A renormalized lower bound for the spin-½ XYZ chain

Each site n ∈ ℤ has a spin Sₙ of length ½ (ħ = 1), and

H = Σₙ [−SˣₙSˣₙ₊₁ − 0.5 SʸₙSʸₙ₊₁ + 0.5 SᶻₙSᶻₙ₊₁].

Bound the ground-state energy per site, e, by consistent marginals that a matrix-product tensor compresses.

Bounds are rounded outwards (lower ones down, upper ones up). Gaps come from the printed numbers.

Take the matrix-product state with A(↑) = [[2, −1], [1, 0]] and A(↓) = [[2, 1], [−1, 0]]. On the entries 11, 12, 22 of a symmetric M, its transfer map M → ΣAMAᵀ is [[8, 0, 2], [0, −2, 0], [2, 0, 0]], with leading eigenvalue 4 + 2√5 ≈ 8.47. Contracting with the fixed point [[0.809, 0], [0, 0.191]] (shown rounded) on both sides gives ⟨SˣₙSˣₙ₊₁⟩ = 0.20015, ⟨SʸₙSʸₙ₊₁⟩ = 0.10557 and ⟨SᶻₙSᶻₙ₊₁⟩ = −0.10557, so e ≤ −0.3057. Bond dimension χ = 48 gives e ≤ −0.30861. The best product state found has −0.25000, which puts the correlation energy at about 0.05861. Gaps to −0.30861, in brackets below, are fractions of that.

Minimizing the energy over density matrices of a window whose left and right marginals agree gives e ≥ −0.50001 on 2 sites (327%), −0.342 on 3 (57%), −0.342 on 4 (57%), −0.322 on 5 (23%), −0.322 on 6 (23%), −0.3150 on 7 (11%) and −0.3150 on 8 (11%), the last in 7 s.

Beyond six sites, keep only ω = (1⊗W⊗1)ρ(1⊗W⊗1)ᵀ, of side 4χ², where W sends the inner spins to the product of their matrices: ↑↑ → [[3, −2], [2, −1]], ↑↓ → [[5, 2], [2, 1]], ↓↑ → [[5, −2], [−2, 1]], ↓↓ → [[3, 2], [−2, −1]], and so on. If R and L multiply in one more spin's matrix on the right and on the left, the next length's ω′ ⪰ 0 has tr_right ω′ = (1⊗R)ω(1⊗R)ᵀ and tr_left ω′ = (L⊗1)ω(L⊗1)ᵀ. The state is also averaged over the rotation by π about z and the rotation by π about x, which the six-site ρ must respect. The true state meets all these conditions whatever the tensor, so each entry below is a lower bound on e. A column ends when it stalls, closes the gap or reaches a preset length.

sites | side of ρ | the tensor above | a χ = 3 tensor with energy −0.30807 | a χ = 4 tensor with energy −0.30843
8 | 256 | −0.3150 (11%), 0.08 s | −0.3150 (11%), 0.2 s | −0.3150 (11%), 2 s
12 | 4096 | −0.3132 (7.8%), 0.1 s | −0.3110 (4.1%), 0.7 s | −0.3109 (3.9%), 8 s
16 | 65536 | −0.3131 (7.7%), 0.2 s | −0.3100 (2.4%), 1 s | −0.3097 (1.9%), 14 s
24 | 2²⁴ | not run | −0.30957 (1.6%), 3 s | −0.30913 (0.89%), 28 s
32 | 2³² | not run | −0.30954 (1.6%), 4 s | not run

Compression leaves a gap of 0.00052 at best in this table, 12 times smaller than the 0.00639 of eight full sites. A random χ = 2 tensor gives −0.3155 (12%) on 12 sites. Altogether −0.30913 ≤ e ≤ −0.30861. The lower bound comes from the table's entry for 24 sites and χ = 4, and the upper from the state with χ = 48, by separate certificates that are not printed.

uncertified mean | optimum on 24 sites, χ = 4 | a trial state of large χ
SˣₙSˣₙ₊₁ | 0.1972 | 0.1991
SʸₙSʸₙ₊₁ | 0.1119 | 0.1095
SᶻₙSᶻₙ₊₁ | −0.1119 | −0.1095